A strict-correlation bound on the ground state of three electrons hopping on 8 sites in a row

A finite lattice model has three spin-polarized electrons, at most one per site. The sites are at A 0, B 1, C 2, D 3, E 4, F 5, G 6, H 7. The Coulomb pair energy 100/r is rounded to w = 100, 50, 33, 25, 20, 17, 14 at distances r = 1, 2, 3, 4, 5, 6, 7. An attraction −w to each of B, C and G (−140 on the site itself) gives the rounded site energies v = A −167, B −260, C −265, D −183, E −133, F −158, G −185, H −137. With n_i counting the particles on site i, the Hamiltonian is Ĥ = T + Σ v_i n_i + W, where W is the total repulsion and T hops with amplitude −t = −50 along the bonds AB, BC, CD, DE, EF, FG, GH. E₀ is its lowest eigenvalue.

Bounds are rounded outwards (lower ones down, upper ones up). Gaps come from the printed numbers.

The pair energies are
    B   C   D   E   F   G   H
A 100  50  33  25  20  17  14
B     100  50  33  25  20  17
C         100  50  33  25  20
D             100  50  33  25
E                 100  50  33
F                     100  50
G                         100

Upper bounds. Without hopping, the best configuration (list of occupied sites) is BCG, with repulsion 100 + 20 + 25 = 145 and site energy −710, so E₀ ≤ −565. A trial vector from diagonalizing 56 states gives E₀ ≤ −701.57, with ⟨n⟩ = A 0.27, B 0.69, C 0.57, D 0.38, E 0.10, F 0.21, G 0.60, H 0.18. Gaps are relative to the 136.57 that hopping gains.

Lower bounds. For any potential u, Ĥ = (T + Σ (v_i + u_i) n_i) + (W − Σ u_i n_i). The first part describes free fermions, and is at least the sum of its lowest filled levels, which are rounded down here. The second is classical, and is at least its minimum over the 56 configurations.
1. Take u = 0. The filled levels sum to −329.77 − 255.71 − 243.08 = −828.56. The classical minimum is 72, at ADH (tied with AEH). So E₀ ≥ −756.56 (gap 40%).
2. Take u = −v, which leaves bare hopping. The filled levels sum to −93.97 − 76.61 − 50.00 = −220.58. The classical minimum is 145 − 710 = −565, at BCG. So E₀ ≥ −785.58 (gap 62%).
3. Take the mean field of the trial occupations, Σ_{j≠i} w_ij ⟨n_j⟩, rounded and shifted: u = (40, 38, 62, 56, 64, 50, 0, 21). The filled levels sum to −280.32 − 230.79 − 201.89 = −713.00. The classical minimum is 72 − 125 = −53, at AEH. So E₀ ≥ −766.00 (gap 47%).
4. Maximize over u, which is Kohn–Sham theory with the strictly correlated functional, and round: u = (7, 60, 80, 38, 29, 22, 11, 0). The filled levels sum to −266.79 − 233.90 − 205.64 = −706.33. The classical minimum is 103 − 109 = −6, at ACF (tied with ACG, BCG, BDG, BDH, BEH and CEH). So E₀ ≥ −712.33 (gap 7.9%).

Before u is rounded, mixtures of the free ground states and of the classical minima share one density, A 0.30, B 0.64, C 0.50, D 0.41, E 0.15, F 0.24, G 0.58, H 0.17 (uncertified; rounding makes them total 2.99). The determinant of the filled levels is itself a trial state, with energy at most −698.3. The gap of 10.76 has two sources: the trial vector lies 2.47 above step 4's sum of levels and 8.29 above its classical minimum. Eight of the vector's likeliest configurations are
configuration | repulsion W | Σu | W − Σu above its minimum | probability
BCG | 100 + 20 + 25 = 145 | 151 | 0 | 0.205
BDG | 50 + 20 + 33 = 103 | 109 | 0 | 0.167
ACG | 50 + 17 + 25 = 92 | 98 | 0 | 0.099
BCF | 100 + 25 + 33 = 158 | 162 | 2 | 0.075
BCH | 100 + 17 + 20 = 137 | 140 | 3 | 0.057
BDF | 50 + 25 + 50 = 125 | 120 | 11 | 0.051
BDH | 50 + 17 + 25 = 92 | 98 | 0 | 0.050
ADG | 33 + 17 + 33 = 83 | 56 | 33 | 0.043

Changing the hopping, with u optimized anew and each gap relative to that hopping's gain:
t | E₀ ≥, with u = 0 | E₀ ≥, best u | E₀ ≤ | gap
2 | −638.4 | −565.4121 | −565.3987 | 3.4%
5 | −640.0 | −567.548 | −567.454 | 3.8%
20 | −664.4 | −600.17 | −597.64 | 7.8%
50 | −756.6 | −712.33 | −701.57 | 7.9%
200 | −1387.6 | −1357.07 | −1340.28 | 2.2%